The saturation field of a Heisenberg magnet on an infinite chain of period four

Site i has spin sᵢ and spin vector Sᵢ (ħ = 1). H is the sum of h over all shifts of the site numbers by multiples of 4. When −BΣᵢ Sᵢᶻ is added, the fully polarized state is a ground state exactly when B ≥ B*. Enclose B* for
  (a) h = 3S₁·S₂ + 3S₂·S₃ + 2S₃·S₄ + 3S₄·S₅, with all spins 1/2
  (b) h = S₁·S₂ + S₂·S₃ + S₃·S₄ + S₄·S₅, with spin 1 on sites 1, 2 and 4; 1/2 on site 3
  (c) h = S₁·S₂ + S₂·S₃ + S₃·S₄ + S₄·S₅, with all spins 1/2
  (d) h = S₁·S₂ + 2S₂·S₃ + S₃·S₄ + 2S₄·S₅, with all spins 1/2

Bounds are rounded outwards (lower ones down, upper ones up). Percentages come from the rounded numbers as printed.

(a) Put nᵢ = sᵢ − Sᵢᶻ ≥ 0 and let J be the couplings. Counted from the polarized state, the energy is Σ Jnᵢnⱼ + Σ (B − Σⱼ Jsⱼ)nᵢ plus the transverse exchange. With |A|² = A†A, that exchange is the cross part of W/2, where
  W = 3|S₁⁺ + S₂⁺|² + (1/6)|2S₂⁺ + 3S₃⁺|² + (1/6)|3S₂⁺ + 4S₃⁺|² + 2|S₃⁺ + S₄⁺|² + (1/6)|3S₄⁺ + 2S₅⁺|² + (1/6)|4S₄⁺ + 3S₅⁺|² + translates.
The rest of W is Σ κᵢSᵢ⁻Sᵢ⁺, and Sᵢ⁻Sᵢ⁺ = nᵢ(2sᵢ + 1 − nᵢ) ≤ 2sᵢnᵢ. Both W and Σ Jnᵢnⱼ are nonnegative and can be dropped. So no number of flips lowers the energy once B ≥ Σⱼ Jsⱼ + κᵢsᵢ at every site:
site | Σⱼ Jsⱼ | κᵢ | field
1 | 3 | 3 + 2/3 + 3/2 = 31/6 | 67/12
2 | 3 | 3 + 2/3 + 3/2 = 31/6 | 67/12
3 | 5/2 | 3/2 + 8/3 + 2 = 37/6 | 67/12
4 | 5/2 | 2 + 3/2 + 8/3 = 37/6 | 67/12
So B* ≤ 67/12.

One magnon, made by Σ uᵢSᵢ⁻, lowers the energy if B < Σ Jsᵢsⱼ(uᵢ − uⱼ)²/Σ sᵢuᵢ². With u = (3, −3, 2, −2) in every cell,
  B* ≥ [(3/4)·6² + (3/2)·5² + (1/2)·4²]/[3² + 2²] = 145/26 ≥ 5.5769.

Hence 5.5769 ≤ B* ≤ 5.5834, a gap of 0.12% of the lower bound.

(b) Now
  W = (1/12)|3S₁⁺ + 4S₂⁺|² + (1/6)|2S₂⁺ + 3S₃⁺|² + (1/6)|3S₃⁺ + 2S₄⁺|² + (1/12)|4S₄⁺ + 3S₅⁺|² + translates.
It is enough that B reach these fields:
site | Σⱼ Jsⱼ | κᵢ | field
1 | 2 | 3/4 + 3/4 = 3/2 | 7/2
2 | 3/2 | 4/3 + 2/3 = 2 | 7/2
3 | 2 | 3/2 + 3/2 = 3 | 7/2
4 | 3/2 | 2/3 + 4/3 = 2 | 7/2
So B* ≤ 7/2.

With u = (4, −3, 4, −3) in every cell,
  B* ≥ [3·7²]/[(3/2)·4² + 2·3²] = 7/2 = 3.5. The bounds meet, so B* = 7/2 = 3.5.

(c) Now
  W = |S₁⁺ + S₂⁺|² + |S₂⁺ + S₃⁺|² + |S₃⁺ + S₄⁺|² + |S₄⁺ + S₅⁺|² + translates.
It is enough that B reach these fields:
site | Σⱼ Jsⱼ | κᵢ | field
1 | 1 | 1 + 1 = 2 | 2
2 | 1 | 1 + 1 = 2 | 2
3 | 1 | 1 + 1 = 2 | 2
4 | 1 | 1 + 1 = 2 | 2
So B* ≤ 2.

With u = (1, −1, 1, −1) in every cell,
  B* ≥ [2²]/[2·1²] = 2. The bounds meet, so B* = 2.

(d) Now
  W = |S₁⁺ + S₂⁺|² + 2|S₂⁺ + S₃⁺|² + |S₃⁺ + S₄⁺|² + 2|S₄⁺ + S₅⁺|² + translates.
It is enough that B reach these fields:
site | Σⱼ Jsⱼ | κᵢ | field
1 | 3/2 | 1 + 2 = 3 | 3
2 | 3/2 | 1 + 2 = 3 | 3
3 | 3/2 | 2 + 1 = 3 | 3
4 | 3/2 | 1 + 2 = 3 | 3
So B* ≤ 3.

With u = (1, −1, 1, −1) in every cell,
  B* ≥ [(3/2)·2²]/[2·1²] = 3. The bounds meet, so B* = 3.